Twelve quantum particles joined as two 4-cliques linked through 4 particles: bounds from springs

Twelve distinguishable particles of mass 1 move in the two-dimensional continuum at zero total momentum. They are bonded along 1–2, 1–3, 1–4, 2–3, 2–4, 3–4, 4–5, 5–6, 6–7, 7–8, 8–9, 9–10, 9–11, 9–12, 10–11, 10–12, 11–12, and H = Σpᵢ²/2mᵢ + Σ_bonds v(r), with ħ = 1. Bound the ground-state energy E for v = −1/√r and v = r.

Bounds are rounded outwards (lower ones down, upper ones up), and the constants in their formulas in the safe direction; error margins can move even an exact value by one in its last digit. Percentages come from the printed numbers.

If the kinetic energy is at least Σap², with each p conjugate to its bond, then E is at least the sum of the lowest levels e(a) of ap² + v. The naive split divides each particle's 1/2m equally among its bonds. Any springs kr²/2 on the bonds give a split that wastes nothing: if their ground state has ⟨r²⟩ = D on a bond, then a = kD²/2 and p = Σₗ⟨rₗ·r⟩pₗ/⟨r²⟩ (optimized Hall–Post). In the tables D, a and e are rounded down in turn, and sums count each bond of a row. For k = 1 the normal modes' z = ω² solve (z − 4)⁴(z³ − 8z² + 16z − 6)(z⁴ − 10z³ + 30z² − 26z + 2) = 0, and are 0.0850, 0.486, 1.32, 2.43, 3.48, 4, 4, 4, 4, 5.09, 5.11, so Σω = ΣD ≈ 18.08.
bonds | naive a | D | a
1–2, 1–3, 2–3, 10–11, 10–12, 11–12 | 1/6 + 1/6 = 1/3 | 0.999999 | 0.499999
1–4, 2–4, 3–4, 9–10, 9–11, 9–12 | 1/6 + 1/8 = 7/24 | 0.972131 | 0.472519
4–5, 8–9 | 1/8 + 1/4 = 3/8 | 1.216260 | 0.739644
5–6, 7–8 | 1/4 + 1/4 = 1/2 | 1.269886 | 0.806305
6–7 | 1/4 + 1/4 = 1/2 | 1.273480 | 0.810875

For v = −1/√r, scaling gives e(a) ≥ −0.645655/a^(1/3). The best springs obey k ∝ 1/D^(5/4), solved by iteration (0.1 s) and rounded.
bond | naive e | e at k = 1 | tuned k | D | a | e
1–2 (×6) | −0.932 | −0.8135 | 0.97 | 1.01144 | 0.49616 | −0.8156
1–4 (×6) | −0.974 | −0.8290 | 1 | 0.98615 | 0.48624 | −0.8211
4–5 (×2) | −0.896 | −0.7140 | 0.53 | 1.63876 | 0.71166 | −0.7232
5–6 (×2) | −0.814 | −0.6937 | 0.44 | 1.89866 | 0.79308 | −0.6976
6–7 | −0.814 | −0.6924 | 0.43 | 1.93408 | 0.80424 | −0.6943
Summing over bonds gives E ≥ −15.670 (naive), −13.3628 (k = 1) and −13.3561 (tuned k). Parabolas α + 0.165 kr²/2 that touch v lie above it, so envelope theory gives Σα + Σω ≤ −16.289 + 16.044 × √0.165, and E ≤ −9.771. A Gaussian with variances sD has ⟨H⟩ ≤ 4.0108/s − 16.820/s^(1/4), so E ≤ −12.815 at s = 0.939. Write it as exp(−ρ²/4s). Any function of this hyperradius ρ sees at most −0.72924∇² − 35.902/√ρ in 22 dimensions, the operator that reproduces those terms, so E ≤ −12.872.
Thus −13.3561 ≤ E ≤ −12.872. Relative to the best upper bound, the three splits fall short by 22%, 3.8% and 3.8%, and the envelope misses by 24%. Tuning the springs closes 1% of the gap left at k = 1.

For v = r, scaling gives e(a) ≥ 1.73721 a^(1/3). The best springs obey k ∝ 1/√D, solved by iteration (0.2 s) and rounded.
bond | naive e | e at k = 1 | tuned k | D | a | e
1–2 (×6) | 1.204 | 1.37882 | 0.99 | 1.003771 | 0.498740 | 1.37766
1–4 (×6) | 1.152 | 1.35308 | 1 | 0.975954 | 0.476243 | 1.35663
4–5 (×2) | 1.252 | 1.57106 | 0.87 | 1.298125 | 0.733030 | 1.56636
5–6 (×2) | 1.378 | 1.61690 | 0.84 | 1.383139 | 0.803490 | 1.61502
6–7 | 1.378 | 1.61995 | 0.84 | 1.388775 | 0.810052 | 1.61940
Summing over bonds gives E ≥ 20.774 (naive), 24.38727 (k = 1) and 24.38790 (tuned k). Parabolas α + 1.01 kr²/2 that touch v lie above it, so envelope theory gives Σα + Σω ≤ 8.877 + 17.568 × √1.01, and E ≤ 26.533. A Gaussian with variances sD has ⟨H⟩ ≤ 4.3918/s + 22.244 √s, so E ≤ 24.479 at s = 0.538. Functions of its hyperradius see at most −0.79851∇² + 4.7967 ρ in 22 dimensions, so E ≤ 24.467.
Thus 24.38790 ≤ E ≤ 24.467. Relative to the best upper bound, the three splits fall short by 15%, 0.33% and 0.32%, and the envelope misses by 8.4%. Tuning the springs closes under 1% of the gap left at k = 1.